The anatomy of a DQG certificate for singlet NiCO, (6e, 7o)

The model geometry, chosen for the singlet, is linear, with these bond lengths in Å: Ni–C 1.64; C–O 1.17. H is the Coulomb Hamiltonian of 6 electrons in the 7 natural orbitals of a ¹A₁ CASSCF/def2-SVP solution, with 18 inner orbitals (10 a₁, 4 b₁, 4 b₂) kept full. This finite model is defined by its integrals in double precision, and its lower bounds say nothing about the continuum.

Orbitals (C2v labels; main atomic weights; outer means beyond the valence shells):
1 (a₂), 2 (a₁): Ni 3dδ
3 (a₁): σ on Ni; Ni 3d 55%, Ni 4s 44%
4 (a₁): σ on Ni; Ni 4s 46%, Ni 3d 40%
5 (a₁): outer Ni dδ
6 (b₁), 7 (b₂): outer Ni f

The determinant Φ with occupations |2220000⟩ lies at −1619.0818 hartree. E is H's lowest singlet eigenvalue, in millihartree (mEh) from there, and −E will be called the correlation energy. Which spin and symmetry blocks of the D, Q and G conditions carry the lower bound, and which squares hold its slack?

Energy bounds are rounded outwards (lower ones down, upper ones up). The gaps and percentages that follow come from the printed numbers, except the channels' shares in Φ and Ψ, which are rounded to add up to 100%.

⟨H⟩ is linear in the one- and two-electron density matrices (the moments), so its minimum under conditions that every state obeys is a lower bound, here certified in interval arithmetic. The minimizing moments are called the optimum. With annihilators a, occupations n = a†a and their total N, ⟨B†B⟩ ≥ 0 for any linear combination B of monomials aa (D), a†a† (Q) or a†a (G). For aaa (T1) or a†aa (T2), the three-electron terms cancel in ⟨B†B + BB†⟩ ≥ 0. T2′ is ⟨B†B + CC†⟩ ≥ 0, where C is of type a†aa and B adds single annihilators to it. The moments are spin-invariant, and obey the sum rules ⟨X(N − 6)⟩ = ⟨XS_z⟩ = 0 for X = 1 or a†a. So the 6 electrons form 6 singlet and 9 triplet pairs, and the 8 holes 10 and 18. The singlet operators are P(p,q) = (a_p↑a_q↓ + a_q↑a_p↓)/√2, P(p,p) = a_p↑a_p↓ and C(p,q) = (a†_p↑a_q↑ + a†_p↓a_q↓)/√2, and the triplets are represented by R(p,q) = a_p↑a_q↑ and M(p,q) = a†_p↑a_q↓. Each condition thus splits into a singlet and a triplet channel, which are matrices with a row for each operator.

Full CI (145 ¹A₁ functions) gives a state Ψ with the leading weights |2220000⟩ 0.853, |2202000⟩ 0.137, |2111100⟩ 0.0041, |2020200⟩ 0.0018, |0222000⟩ 0.00096, |2022000⟩ 0.00090 and occupations 1.997, 1.988, 1.720, 0.284, 0.009, 0.001, 0.001. Ψ proves E ≤ −102.1512 and is numerically exact, so a lower bound's gap to that is its own slack. DQG gives E ≥ −105.15 in 0.1 s, a gap of 2.9988 mEh, or 2.9% of the correlation energy.

The multipliers found write H − L = Σ w B†B, with L the bound and w ≥ 0 in mEh, up to the sum rules and the spin average. So in Φ the squares add up to −L = 105.15 mEh. These are the largest, with the leading terms of each normalized B (all such details are uncertified).
block | terms of B that annihilate Φ | its other terms | w | ⟨B†B⟩ in Φ | product
G singlet A₁ | 0.95 C(2,5) − 0.19 C(3,4) + … | −0.15 C(4,3) − 0.09 C(3,3) + 0.06 C(5,2) + 0.06 C(1,1) + 0.03 C(2,2) | 1543 | 0.025 | 38.6
G singlet A₁ | 0.87 C(3,4) + 0.27 C(2,5) + 0.14 C(4,4) + … | 0.32 C(4,3) + 0.14 C(3,3) − 0.10 C(2,2) + … | 287 | 0.11 | 31.6
G triplet A₁ | 0.45 M(6,6) + 0.45 M(7,7) + 0.40 M(3,4) + … | −0.15 M(4,3) + … | 325 | 0.024 | 7.80
G singlet B₂ | 0.72 C(1,6) + 0.70 C(2,7) + … | 0.03 C(7,2) + 0.03 C(6,1) | 5520 | 0.0013 | 7.18
That is 81% of the sum.

In Ψ they add up to the gap, and the bound would be exact if every B annihilated Ψ. These are the largest there.
block | terms of B that annihilate Φ | its other terms | w | ⟨B†B⟩ in Ψ | product
G singlet A₁ | 0.87 C(3,4) + 0.27 C(2,5) + 0.14 C(4,4) + … | 0.32 C(4,3) + 0.14 C(3,3) − 0.10 C(2,2) + … | 287 | 0.0020 | 0.574
G singlet A₁ | 0.95 C(2,5) − 0.19 C(3,4) + … | −0.15 C(4,3) − 0.09 C(3,3) + 0.06 C(5,2) + 0.06 C(1,1) + 0.03 C(2,2) | 1543 | 0.00022 | 0.339
G singlet A₁ | 0.68 C(4,5) − 0.65 C(3,5) + 0.27 C(2,4) + … | none above 0.01 | 246 | 0.0011 | 0.271
D singlet A₁ | 0.78 P(3,5) + 0.63 P(4,5) + … | −0.04 P(2,3) | 146 | 0.0012 | 0.175
That is 45% of the sum.

Each channel's share of those two sums, over all its squares before rounding, and the bound without it:
channel | rows | in Φ | in Ψ | E ≥ without it | factor on the gap
D singlet | 28 | 3% | 18% | −108.17 | ×2.01
D triplet | 21 | < 1% | 10% | −114.05 | ×3.97
Q singlet | 28 | 7% | 7% | −114.02 | ×3.96
Q triplet | 21 | < 1% | 1% | −105.64 | ×1.16
G singlet | 49 | 79% | 50% | −223.2 | ×40.4
G triplet | 49 | 11% | 14% | −108.44 | ×2.10

Without the G singlet, the optimum violates G, for example on orbitals 2 [Ni 3dδ], 3, 4 [σ on Ni] and 5 [outer Ni dδ]. Take B₁ = a†₄↓a₃↓, B₂ = a†₃↑a₄↑ and B₃ = a†₂↑a₅↑.
rounded mean of | Ψ | optimum
B₁†B₁ = n₃↓(1−n₄↓) = n₃↓ − n₃↓n₄↓ | 0.858 | 0.830
B₂†B₂ = (1−n₃↑)n₄↑ = n₄↑ − n₃↑n₄↑ | 0.140 | 0.165
B₃†B₃ = (1−n₂↑)n₅↑ = n₅↑ − n₂↑n₅↑ | 0.004 | 0.038
B₁†B₂ = a†₃↓a₄↓a†₃↑a₄↑ = a†₃↑a†₃↓a₄↓a₄↑ | −0.343 | −0.371
B₁†B₃ = a†₃↓a₄↓a†₂↑a₅↑ = −a†₂↑a†₃↓a₅↑a₄↓ | 0.034 | 0.162
B₂†B₃ = a†₄↑a₃↑a†₂↑a₅↑ = −a†₂↑a†₄↑a₅↑a₃↑ | −0.015 | 0.026
For B = B₁ + 2B₂ − 2B₃, the last column gives ⟨B†B⟩ = 0.830 + 4×0.165 + 4×0.038 − 4×0.371 − 4×0.162 − 8×0.026 = −0.698, against 0.046 in Ψ.

Without the D triplet, the optimum violates D, for example on orbitals 2 [Ni 3dδ] and 5 [outer Ni dδ]. For B = a₅↑a₂↑, B†B = n₂↑n₅↑ has the mean 0.0001 in Ψ, but −0.0015 in that optimum.

Without the Q singlet, the optimum violates Q, for example on orbitals 1 [Ni 3dδ] and 3, 4 [σ on Ni]. Take B₁ = a†₄↑a†₄↓, B₂ = a†₃↑a†₃↓ and B₃ = a†₁↑a†₁↓.
rounded mean of | Ψ | optimum
B₁†B₁ = (1−n₄↑)(1−n₄↓) = 1 − n₄↑ − n₄↓ + n₄↑n₄↓ | 0.856 | 0.771
B₂†B₂ = (1−n₃↑)(1−n₃↓) = 1 − n₃↑ − n₃↓ + n₃↑n₃↓ | 0.138 | 0.117
B₃†B₃ = (1−n₁↑)(1−n₁↓) = 1 − n₁↑ − n₁↓ + n₁↑n₁↓ | 0.001 | −0.001
B₁†B₂ = a₄↓a₄↑a†₃↑a†₃↓ = a†₃↑a†₃↓a₄↓a₄↑ | −0.343 | −0.335
B₁†B₃ = a₄↓a₄↑a†₁↑a†₁↓ = a†₁↑a†₁↓a₄↓a₄↑ | −0.029 | −0.120
B₂†B₃ = a₃↓a₃↑a†₁↑a†₁↓ = a†₁↑a†₁↓a₃↓a₃↑ | 0.012 | −0.047
The last column's −0.001 for B₃ is already impossible, and the cross terms make it worse. For B = B₁ + 2B₂ + 2B₃, ⟨B†B⟩ = 0.771 + 4×0.117 − 4×0.001 − 4×0.335 − 4×0.120 − 8×0.047 = −0.961, against 0.020 in Ψ.

Without the G triplet, the optimum violates G, for example on orbitals 2 [Ni 3dδ], 3 [σ on Ni] and 5 [outer Ni dδ]. Take B₁ = a†₃↑a₃↓ and B₂ = a†₂↑a₅↓.
rounded mean of | Ψ | optimum
B₁†B₁ = (1−n₃↑)n₃↓ = n₃↓ − n₃↑n₃↓ | 0.0021 | 0.0017
B₂†B₂ = (1−n₂↑)n₅↓ = n₅↓ − n₂↑n₅↓ | 0.0024 | 0.0012
B₁†B₂ = a†₃↓a₃↑a†₂↑a₅↓ = −a†₂↑a†₃↓a₅↓a₃↑ | 0.0000 | −0.0043
In the last column the cross term's size exceeds the Cauchy–Schwarz limit √(0.0017×0.0012) = 0.0014. For B = B₁ + B₂, ⟨B†B⟩ = 0.0017 + 0.0012 − 2×0.0043 = −0.0057, against 0.0045 in Ψ.

Without the D singlet, the optimum violates D, for example on orbitals 3, 4 [σ on Ni] and 5 [outer Ni dδ]. Take B₁ = a₃↓a₃↑, B₂ = a₄↓a₄↑ and B₃ = a₅↓a₅↑.
rounded mean of | Ψ | optimum
B₁†B₁ = n₃↑n₃↓ | 0.858 | 0.859
B₂†B₂ = n₄↑n₄↓ | 0.140 | 0.141
B₃†B₃ = n₅↑n₅↓ | 0.002 | 0.003
B₁†B₂ = a†₃↑a†₃↓a₄↓a₄↑ | −0.343 | −0.341
B₁†B₃ = a†₃↑a†₃↓a₅↓a₅↑ | −0.006 | −0.035
B₂†B₃ = a†₄↑a†₄↓a₅↓a₅↑ | 0.003 | −0.002
For B = B₁ + 2B₂ + 2B₃, the last column gives ⟨B†B⟩ = 0.859 + 4×0.141 + 4×0.003 − 4×0.341 − 4×0.035 − 8×0.002 = −0.085, against 0.054 in Ψ.

Dropping a single symmetry block of G gives these lower bounds, and factors on the gap.
symmetry | rows | singlet | triplet
A₁ | 19 | −204.6 (×34.2) | −106.66 (×1.50)
A₂ | 10 | −105.50 (×1.12) | −105.17 (×1.01)
B₁ | 10 | −119.46 (×5.77) | −106.15 (×1.33)
B₂ | 10 | −119.46 (×5.77) | −106.15 (×1.33)

Adding three-index channels to DQG, one at a time:
added | rows | E ≥ | gap closed | seconds
T1 doublet | 112 | −103.919 | 41% | 0.2
T1 quartet | 35 | −105.00 | 5.0% | 0.1
T2′ doublet | 350 | −102.2086 | 98% | 0.7
T2′ quartet | 147 | −103.226 | 64% | 0.2
all four | 644 | −102.1962 | 98% | 0.9